The second gap of the optical superlattice −0.5 cos 2x + 1.5 cos 6x

An atom on the infinite line has H = −d²/dx² + V with V = −0.5 cos 2x + 1.5 cos 6x, of period π, in recoil units. Bound the gap between bands 2 and 3.

Bounds are rounded outwards (lower ones down, upper ones up). Percentages, and bounds on the gap for this V, come from the printed numbers.

V is even, so by Floquet theory gap n lies between the levels aₙ and bₙ that grow out of cos nx and sin nx. Here they are a₂ and b₂, of period π. Subdividing the period proves V ≥ v = −1.76, against −2 from the amplitudes alone.

a₂ is the second level among 1, cos 2x, cos 4x, …, where
V × 1 = −0.5 cos 2x + 1.5 cos 6x
V cos 2x = −0.25 + 0.5 cos 4x + 0.75 cos 8x
V cos 4x = 0.5 cos 2x − 0.25 cos 6x + 0.75 cos 10x
V cos 6x = 0.75 − 0.25 cos 4x − 0.25 cos 8x + 0.75 cos 12x
Twice the mean of f(H − E)g, for f and g up to cos 6x, is the matrix

  [−2E, −0.5, 0, 1.5]
  [−0.5, 4 − E, 0.5, 0]
  [0, 0.5, 16 − E, −0.25]
  [1.5, 0, −0.25, 36 − E]

At E = 4.0102 its pivots in Gaussian elimination (exact in sign) are −8.02, 0.0210, 0.0683 and −25.5. As two are negative, min–max gives a₂ < 4.0102. On the omitted waves H − E ≥ q² + v − E, where q ≥ 8 is the wave number. So the Schur complement is at least the matrix minus Σ uuᵀ/(q² + v − E), with u each wave's column of couplings. For the lower bound take E = 4.0005:

omitted | u | denominator
cos 8x | (0, 0.75, 0, −0.25) | 64 − 1.76 − 4.0005 = 58.2395
cos 10x | (0, 0, 0.75, 0) | 100 − 1.76 − 4.0005 = 94.2395
cos 12x | (0, 0, 0, 0.75) | 144 − 1.76 − 4.0005 = 138.2395

The entries that change are
(2, 2): −0.0005 − 0.5625/58.2395 ≈ −0.0101584
(2, 4): 0 + 0.1875/58.2395 ≈ 0.0032195
(3, 3): 11.9995 − 0.5625/94.2395 ≈ 11.9935312
(4, 4): 31.9995 − 0.0625/58.2395 − 0.5625/138.2395 ≈ 31.9943578

The pivots become −8.00, 0.0211, 0.138 and 5.88. As only one is negative, a₂ ≥ 4.0005.

b₂ is the lowest level among sin 2x, sin 4x, sin 6x, …, where
V sin 2x = −sin 4x + 0.75 sin 8x
V sin 4x = −sin 2x − 0.25 sin 6x + 0.75 sin 10x
V sin 6x = −0.25 sin 4x − 0.25 sin 8x + 0.75 sin 12x
V sin 8x = 0.75 sin 2x − 0.25 sin 6x − 0.25 sin 10x + 0.75 sin 14x
Up to sin 8x the matrix is

  [4 − E, −1, 0, 0.75]
  [−1, 16 − E, −0.25, 0]
  [0, −0.25, 36 − E, −0.25]
  [0.75, 0, −0.25, 64 − E]

At E = 3.908 its pivots are 0.0920, 1.22, 32.0 and −0.450. As one is negative, b₂ < 3.908. For the lower bound take E = 3.9078:

omitted | u | denominator
sin 10x | (0, 0.75, 0, −0.25) | 100 − 1.76 − 3.9078 = 94.3322
sin 12x | (0, 0, 0.75, 0) | 144 − 1.76 − 3.9078 = 138.3322
sin 14x | (0, 0, 0, 0.75) | 196 − 1.76 − 3.9078 = 190.3322

The entries that change are
(2, 2): 12.0922 − 0.5625/94.3322 ≈ 12.08624
(2, 4): 0 + 0.1875/94.3322 ≈ 0.00199
(3, 3): 32.0922 − 0.5625/138.3322 ≈ 32.08813
(4, 4): 60.0922 − 0.0625/94.3322 − 0.5625/190.3322 ≈ 60.08858

The pivots become 0.0922, 1.24, 32.0 and 0.549. As none is negative, b₂ ≥ 3.9078.

So 0.0925 ≤ a₂ − b₂ ≤ 0.1024. With other numbers of waves in each sector:

waves | b₂ | a₂ | uncertainty/gap | time
2 | [3.9076, 3.9173] | [3.996, 4.032] | 49% | 2 ms
3 | [3.9076, 3.9173] | [4.0005, 4.0104] | 21% | 2 ms
4 | [3.907885, 3.907931] | [4.0005, 4.0102] | 10% | 2 ms
5 | [3.90788657, 3.90788704] | [4.0008255, 4.0008344] | 0.010% | 2 ms
6 | [3.90788657, 3.90788704] | [4.00082571, 4.00082620] | 0.0010% | 2 ms
7 | [3.90788658, 3.90788659] | [4.00082571, 4.00082617] | 0.00051% | 2 ms

The gap therefore lies in [0.09293912, 0.09293959].

Perturbatively, a₂ − b₂ is about twice the amplitude for scattering from wave number −2 to 2. Keeping only forward steps:
−2 → 0 → 2: (−0.25)×(−0.25)/4 ≈ 0.01563
Twice that is about 0.0313, which is 0.337 times the true value.

Changing one amplitude:

amplitude of cos 6x | a₂ − b₂
−1.5 | [−0.0306, −0.0305]
0 | [0.0310, 0.0311]
0.75 | [0.0621, 0.0622]
1.5 | [0.0929, 0.0930]
3 | [0.152, 0.153]
4.5 | [0.206, 0.207]

The change of sign proves that gap 2 closes for some amplitude between −1.5 and 0.